Stability against breakup of charges (−2, +3, +2, −2) of masses (5, 1.5, 1, 1)

Four point charges move in continuous three-dimensional space, with H = Σ pᵢ²/2mᵢ + Σᵢ<ⱼ qᵢqⱼ/rᵢⱼ and ħ = 1. Particles 1 to 4 have charges −2, +3, +2, −2 and masses 5, 1.5, 1, 1. E is the bottom of the spectrum, at zero total momentum. Labels such as 12 name groups of particles. Is there a bound state, and by how much?

All bounds are rounded outwards (lower ones down, upper ones up), with T and the required −V rounded up. Percentages come from the printed numbers and, except the first trial function's, are rounded down.

By the HVZ theorem the continuum starts at the lowest breakup into two fragments. A trial energy proves binding only against lower bounds on those. A fragment with no attraction counts as 0, and a pair with attraction −g/r and ν = 1/mᵢ + 1/mⱼ has −g²/(2ν). Triples are bounded below by a verified local energy (Barta) or by their pairs. Upper bounds come from Gaussians or from their own breakups. Rounded outwards:
12: g = 6, ν = 13/15, energy [−20.7693, −20.7692]
13: g = 4, ν = 1.2, energy [−6.6667, −6.6666]
24: g = 6, ν = 5/3, energy −10.8
34: g = 4, ν = 2, energy −4
123: [−20.7935, −20.7692], not shown to be below its pair 12
124: [−22.7773, −22.7258], at least 9.4% below its pair 12
134: [−6.6817, −6.6666], not shown to be below its pair 13
234: [−10.8124, −10.8000], not shown to be below its pair 24

The breakups are:
fragments | their charges | energy
12 + 34 | +1, 0 | [−24.7693, −24.7692]
124 + 3 | −1, +2 | [−22.7773, −22.7258]
123 + 4 | +3, −2 | [−20.7935, −20.7692]
13 + 24 | 0, +1 | [−17.4667, −17.4666]
234 + 1 | +3, −2 | [−10.8124, −10.8000]
134 + 2 | −2, +3 | [−6.6817, −6.6666]
14 + 23 | −4, +5 | 0
The lowest is 12 + 34.

A first trial function is exp(−Σ aᵢⱼrᵢⱼ²), with a₁₂ = 14, a₁₃ = 0.021, a₂₄ = 0.025, a₃₄ = 1.1 and the rest zero. Its kinetic energy is (3/2)Σaν ≈ (3/2)(14 × 13/15 + 0.021 × 1.2 + 0.025 × 5/3 + 1.1 × 2) ≈ 21.60. Each ⟨1/r⟩ is √(8/(πΩ)), where Ω is the pair's resistance in a network of conductances aᵢⱼ: Ω₁₂ = 0.07137, Ω₁₃ = 22.03, Ω₁₄ = 21.95, Ω₂₃ = 22.02, Ω₂₄ = 21.94, Ω₃₄ = 0.8998. The potential energy is −6 × 5.973 − 4 × 0.3400 + 4 × 0.3406 + 6 × 0.3401 − 6 × 0.3407 − 4 × 1.682 ≈ −42.57. The total, about −20.97, is 15% short of −24.7693.

Sums of such Gaussians, with every aᵢⱼ locally optimized as a random search adds terms, under a growing cap on their widths, give in ball arithmetic the upper bounds U. Margins are relative, and rounded down.
Gaussians | U | margin below −24.7693 | seconds
1 | −21.01 | −15.2% | 0.05
3 | −23.99 | −3.15% | 0.2
8 | −24.70 | −0.280% | 0.5
20 | −24.7654 | −0.0158% | 1.2
60 | −24.8567 | 0.352% | 2.4
200 | −24.8695 | 0.404% | 9.1

U first passes −24.7693 with 60 Gaussians. The system is bound, by at least 0.100. A separate splitting of H into triples gives E ≥ −26.033, so the binding energy is at most 1.27.

In the last trial state (⟨1/r⟩ is rounded so as to raise the energy, and ⟨r⟩ is uncertified):
pairs | qᵢqⱼ | ⟨1/r⟩ | ⟨r⟩ | ⟨r⟩ of the pair alone
12 | −6 | 6.8176 | 0.222 | 0.217
13 | −4 | 0.94505 | 1.55 | 0.450
14 | +4 | 1.2273 | 1.36 | –
23 | +6 | 0.90148 | 1.57 | –
24 | −6 | 1.3318 | 1.36 | 0.417
34 | −4 | 1.8449 | 0.830 | 0.750
Its potential energy is thus V ≤ −49.738, and its kinetic energy is found to be T ≤ 23.678/m₁ + 23.758/m₂ + 1.7999/m₃ + 2.4959/m₄. For other masses the same state, best dilated, gives E ≤ −V²/(4T). That proves binding if it's below each breakup whose fragments don't have opposite charges, since a 1/r tail binds any that do. For example:
change | T | E ≤ | those breakups ≥ | verdict
m₁ × 0.8 | 26.054 | −23.737 | −23.637 (12 + 34) | bound
m₁ × 1.25 | 23.923 | −25.852 | −25.775 (12 + 34) | bound
m₂ × 0.8 | 28.830 | −21.452 | −21.420 (12 + 34) | bound
m₂ × 1.25 | 21.703 | −28.496 | −28.546 (12 + 34) | undecided
m₃ × 0.8 | 25.321 | −24.425 | −24.325 (12 + 34) | bound
m₃ × 1.25 | 24.511 | −25.232 | −25.214 (12 + 34) | bound
m₄ × 0.8 | 25.495 | −24.258 | −24.325 (12 + 34) | undecided
m₄ × 1.25 | 24.371 | −25.377 | −25.214 (12 + 34) | bound
At the original masses it's enough that −V ≥ 49.641 > √(4 × 24.871 × 24.7693). The repulsions add up to at most 10.32 and can only raise thresholds, so they could all be 0.93% stronger.

Suppose that only one level of the trial state's symmetry lay below ρ = −24.7693, which isn't proved. With the state's variance of 21.4 and ρ − U ≥ 0.100, Temple's inequality would give E ≥ −24.86956 − 21.4/0.100 ≥ −239, no better than −26.033. A further calculation, which weights the residual by the inverse kinetic energy (Lehmann and Goerisch), would give −25.064. Without the hypothesis, this shows only that some level lies between that value and ρ.